Necessary and sufficient conditions for the well (2 + r)/(1 + r)⁵ to bind

In the continuum in three dimensions, H = −∇² − g v(r) (ħ = 1, mass ½), with v(r) = (2 + r)/(1 + r)⁵. For angular momenta ℓ = 0, 1, 2, 3, 5, 7 and 10, bound the coupling at which the first bound state appears.

Bounds and their coefficients are rounded outwards (lower bounds down, sufficient couplings up). The table of lower bounds and the errors come from the printed numbers.

With t = ln r and λ = ℓ + ½, a sector binds exactly when some w(t), which stands for √r times the radial function, has ∫(w′² + λ²w²) dt < g∫q w² dt, where q = r²v. Hölder's inequality and the sharp Sobolev inequality on the line then require g^p I(p) ≥ C(2λ)^(2p−1), with I(p) = ∫q^p dt and C = p^p Γ(p)²/((p − 1)^(p−1) Γ(2p)) (Glaser–Martin–Grosse–Thirring). p = 1 is Bargmann's condition. Below, y = 1 + r.

I(1) = ∫₁^∞ [1/y³ − 1/y⁵] dy = 1/2 − 1/4 = 1/4 = 0.25, so g ≥ 8λ
I(5/4) = ∫ r^(3/2) (2 + r)^(5/4)/(1 + r)^(25/4) dr ≈ 0.122585, so g ≥ 13.823λ^(6/5)
I(3/2) = ∫ r²(2 + r)^(3/2)/(1 + r)^(15/2) dr ≈ 0.0616026, so g ≥ 16.372λ^(4/3)
I(2) = ∫₁^∞ [1/y⁵ − 1/y⁶ − 2/y⁷ + 2/y⁸ + 1/y⁹ − 1/y¹⁰] dy = 1/4 − 1/5 − 1/3 + 2/7 + 1/8 − 1/9 = 41/2520 ≈ 0.0162698, so g ≥ 18.105λ^(3/2)
I(3) = ∫₁^∞ [1/y⁷ − 2/y⁸ − 2/y⁹ + 6/y¹⁰ − 6/y¹² + 2/y¹³ + 2/y¹⁴ − 1/y¹⁵] dy = 1/6 − 2/7 − 1/4 + 2/3 − 6/11 + 1/6 + 2/13 − 1/14 = 5/4004 ≈ 0.00124875, so g ≥ 17.931λ^(5/3)
I(4) = ∫₁^∞ [1/y⁹ − 3/y¹⁰ − 1/y¹¹ + 11/y¹² − 6/y¹³ − 14/y¹⁴ + 14/y¹⁵ + 6/y¹⁶ − 11/y¹⁷ + 1/y¹⁸ + 3/y¹⁹ − 1/y²⁰] dy = 1/8 − 1/3 − 1/10 + 1 − 1/2 − 14/13 + 1 + 2/5 − 11/16 + 1/17 + 1/6 − 1/19 = 103/1007760 ≈ 0.000102207, so g ≥ 17.065λ^(7/4)
I(6) = 3967/5293385370 ≈ 7.49426×10⁻⁷, so g ≥ 15.654λ^(11/6)
p → ∞ is Hardy's bound. q peaks at r ≈ 0.851, where dq/dr = −r(−4 + 3r + 2r²)/(1 + r)⁶ vanishes, and q ≤ 0.095023 gives g ≥ 10.523λ².

The resulting lower bounds on g are:
ℓ | p = 1 | 5/4 | 3/2 | 2 | 3 | 4 | 6 | ∞
0 | 4.00 | 6.01 | 6.497 | 6.40 | 5.64 | 5.07 | 4.39 | 2.63
1 | 12.0 | 22.4 | 28.1 | 33.2 | 35.244 | 34.69 | 32.9 | 23.6
2 | 20.0 | 41.5 | 55.5 | 71.5 | 82.5 | 84.82 | 83.98 | 65.7
3 | 28.0 | 62.1 | 87.0 | 118 | 144 | 152.8 | 155.62 | 128
5 | 44.0 | 106 | 158 | 233 | 307 | 337 | 356.4 | 318
7 | 60.0 | 155 | 240 | 371 | 515 | 580 | 629 | 591
10 | 84.0 | 232 | 376 | 616 | 902 | 1045 | 1166 | 1160

As v never rises, the s wave also needs √g ∫√v dr ≥ π/2 (Calogero–Cohn), and ∫√v dr ≈ 1.21895 gives g ≥ 1.66. Martin's s-wave condition is g² ∫v dr ∫r²v dr ≥ 1. Here ∫v dr = 1/3 + 1/4 = 7/12 ≈ 0.583333 and ∫r²v dr = 1 − 1/2 − 1/3 + 1/4 = 5/12 ≈ 0.416667, so g ≥ 2.02.

Any trial w gives a sufficient coupling, the left side's integral over the right's. Calogero's has a kink at r = R, and the Sobolev optimizers are smooth.
ℓ = 0: √min(r/R, R/r) with R = 0.85 gives 1/0.12586, or 7.95. √sech(ln(r/0.85)) gives (3π/8)/0.179040, or 6.581.
ℓ = 1: min(r/R, R/r)^(3/2) with R = 0.86 gives 3/0.057876, or 51.9. sech²(3 ln(r/0.85)/4) gives (24/5)/0.13617453, or 35.24889.
ℓ = 2: min(r/R, R/r)^(5/2) with R = 0.84 gives 5/0.036619, or 136.6. sech³(5 ln(r/0.85)/6) gives (64/7)/0.107526, or 85.030.
ℓ = 3: min(r/R, R/r)^(7/2) with R = 0.86 gives 7/0.026613, or 264. sech⁵(7 ln(r/0.85)/10) gives (512/33)/0.0996607, or 155.680.
ℓ = 5: min(r/R, R/r)^(11/2) with R = 0.84 gives 11/0.017132, or 643. sech⁸(11 ln(r/0.85)/16) gives (32768/1105)/0.0823080, or 360.285.
ℓ = 7: min(r/R, R/r)^(15/2) with R = 0.9 gives 15/0.012592, or 1192. sech⁸(15 ln(r/0.85)/16) gives (98304/2431)/0.0621586, or 650.6.
ℓ = 10: min(r/R, R/r)^(21/2) with R = 0.9 gives 21/0.0090140, or 2330. sech⁸(21 ln(r/0.85)/16) gives (688128/12155)/0.0451954, or 1253.

A validated node count gives the true thresholds, and relative errors are measured from the middle of its interval. The table has them for the better upper bound and for the best finite p above. Its last columns share out the latter's loss, unless that is negligible, between the two inequalities, in the true state (uncertified).
ℓ | between | upper bound's error | p | its error | Hölder's share | Sobolev's
0 | 6.5483 and 6.5484 | 0.50% | 3/2 | 0.78% | 61% | 39%
1 | 35.248243 and 35.248245 | 0.0018% | 3 | 0.012% | – | –
2 | 84.9378 and 84.9379 | 0.11% | 4 | 0.14% | 54% | 46%
3 | 155.6589 and 155.6590 | 0.014% | 6 | 0.025% | – | –
5 | 360.2281 and 360.2282 | 0.016% | 6 | 1.1% | 53% | 47%
7 | 648.98 and 648.99 | 0.25% | 6 | 3.1% | 52% | 48%
10 | 1239.9 and 1240.0 | 1.1% | 6 | 6.0% | 53% | 47%